Consistent marginals for the spin-(3/2, 1) Heisenberg chain with biquadratic exchange

Each cell n ∈ ℤ has spins aₙ and bₙ of lengths 3/2 and 1 (ħ = 1), and

H = Σₙ [aₙ·bₙ + bₙ·aₙ₊₁ − 0.2 [(aₙ·bₙ)² + (bₙ·aₙ₊₁)²]].

Bound the ground-state energy per cell, e, by requiring a cluster's density matrix to look translation invariant.

Gaps and percentages come from the printed, rounded numbers, unless stated otherwise.

On the consecutive sites a₁, b₁, a₂, b₂, a₃ (written a₁…a₃), sharing each term equally among its copies gives

K = (1/2) (a₁·b₁ + a₂·b₂ + b₁·a₂ + b₂·a₃) − (1/10) [(a₁·b₁)² + (a₂·b₂)² + (b₁·a₂)² + (b₂·a₃)²],

whose translates add up to H. The lowest sectors of K begin at −4.881 for total spin ½ (15 multiplets), −5.394 for 3/2 (24) and −5.8175 for 5/2 (24). So e ≥ −5.8175 (bounds are verified and rounded outwards). Averaged over translations, the true state has the same reduced density matrix (marginal) on a₁b₁a₂ and a₂b₂a₃, and minimizing ⟨K⟩ under that condition raises the bound to −5.7914. To see what matters, each row below requires one more operator to have the same mean on all its copies in the cluster. Each was picked for its gain and simplicity, from up to 13 tried at that step. Any last rows that gained almost nothing are left out.

operator | copies' means in the previous optimal density matrix | e ≥ | part of the full gain so far | lost if only this row is dropped (from unrounded values)
aₙ·bₙ | −2.08, −1.83 | −5.7957 | 84% | 0.2%
bₙ·aₙ₊₁ | −1.931, −1.970 | −5.7939 | 90% | 0.3%
{bₙ·aₙ, aₙ·aₙ₊₁} (anticommutator) | −8.364, −8.329 | −5.7938 | 91% | 0.1%
(bₙ·aₙ₊₁)² | 4.714, 4.738 | −5.7936 | 92% | 3%
(aₙ·bₙ)² | 4.750, 4.733 | −5.7930 | 94% | 2%

The multipliers of these conditions add terms that cancel between translates. Rounded, they give the certificate

K′ = 0.54 a₁·b₁ + 0.46 a₂·b₂ + 0.42 b₁·a₂ + 0.58 b₂·a₃ − 0.02 (a₁·b₁)² − 0.18 (a₂·b₂)² − 0.16 (b₁·a₂)² − 0.04 (b₂·a₃)².

The multiplier of {bₙ·aₙ, aₙ·aₙ₊₁} rounds to zero. The lowest sectors of K′ begin at −4.977 for total spin ½, −5.412 for 3/2 and −5.7935 for 5/2. So e ≥ −5.7935. The last row's −5.7930 uses the multipliers before rounding, and the full −5.7914 uses all the conditions, in separate certificates.

Matrix-product states of bond dimension χ give e ≤ −5.480 (χ = 2), −5.663 (χ = 4) and −5.693 (χ = 8 to 32). The best product state found has −4.500, so the correlation energy is about 1.193. The table's three lower bounds impose no condition, equal means for the terms of H, and equal marginals. The gap from the third to −5.693 is given relative to the correlation energy.

best cluster tried of each length | states | no condition | terms of H | marginals | gap | time
a₁b₁a₂ | 48 | −5.914 | −5.914 | −5.914 | 19% | 0.07 s
a₁…b₂ | 144 | −6.099 | −5.910 | −5.910 | 18% | 0.1 s
a₁…a₃ | 576 | −5.8175 | −5.793 | −5.7914 | 8.2% | 0.3 s
a₁…b₃ | 1728 | −5.951 | −5.790 | −5.751 | 4.9% | 0.5 s
a₁…a₄ | 6912 | −5.778 | −5.751 | −5.715 | 1.8% | 6 s

Hence −5.715 ≤ e ≤ −5.693. The lower bound comes from the marginals on a₁…a₄, by a separate certificate that is not printed. On a₁…a₄, operators outside H close 62% of the gap left at −5.751.

uncertified mean | optimum on 5 spins | on 7 | trial state
aₙ·bₙ | −1.952 | −1.926 | −1.919
bₙ·aₙ₊₁ | −1.952 | −1.926 | −1.919
(aₙ·bₙ)² | 4.720 | 4.658 | 4.639
(bₙ·aₙ₊₁)² | 4.720 | 4.658 | 4.639
{bₙ·aₙ, aₙ·aₙ₊₁} | −8.354 | −8.020 | −7.877

The optimum has entropy 2.58 bits on a₁…a₃ but 2.67 on a₁b₁a₂, a drop that no translation-invariant state can have. On a₁…a₄ the drop is 0.076 bits.

With coefficient g on O = (aₙ·bₙ)² + (bₙ·aₙ₊₁)², equal marginals within a₁…b₃ and freshly optimized trial states with χ ≤ 16 give:

g | e ≥ | e ≤ | product state | gap | ⟨O⟩ at the optimum | in the trial state
−0.1 | −4.819 | −4.771 | −3.750 | 4.7% | 9.267 | 9.167
−0.2 | −5.751 | −5.693 | −4.500 | 4.9% | 9.367 | 9.278
−0.3 | −6.692 | −6.625 | −5.250 | 4.9% | 9.438 | 9.358
−0.4 | −7.638 | −7.564 | −6.000 | 4.7% | 9.492 | 9.416
−0.6 | −9.544 | −9.456 | −7.500 | 4.5% | 9.565 | 9.495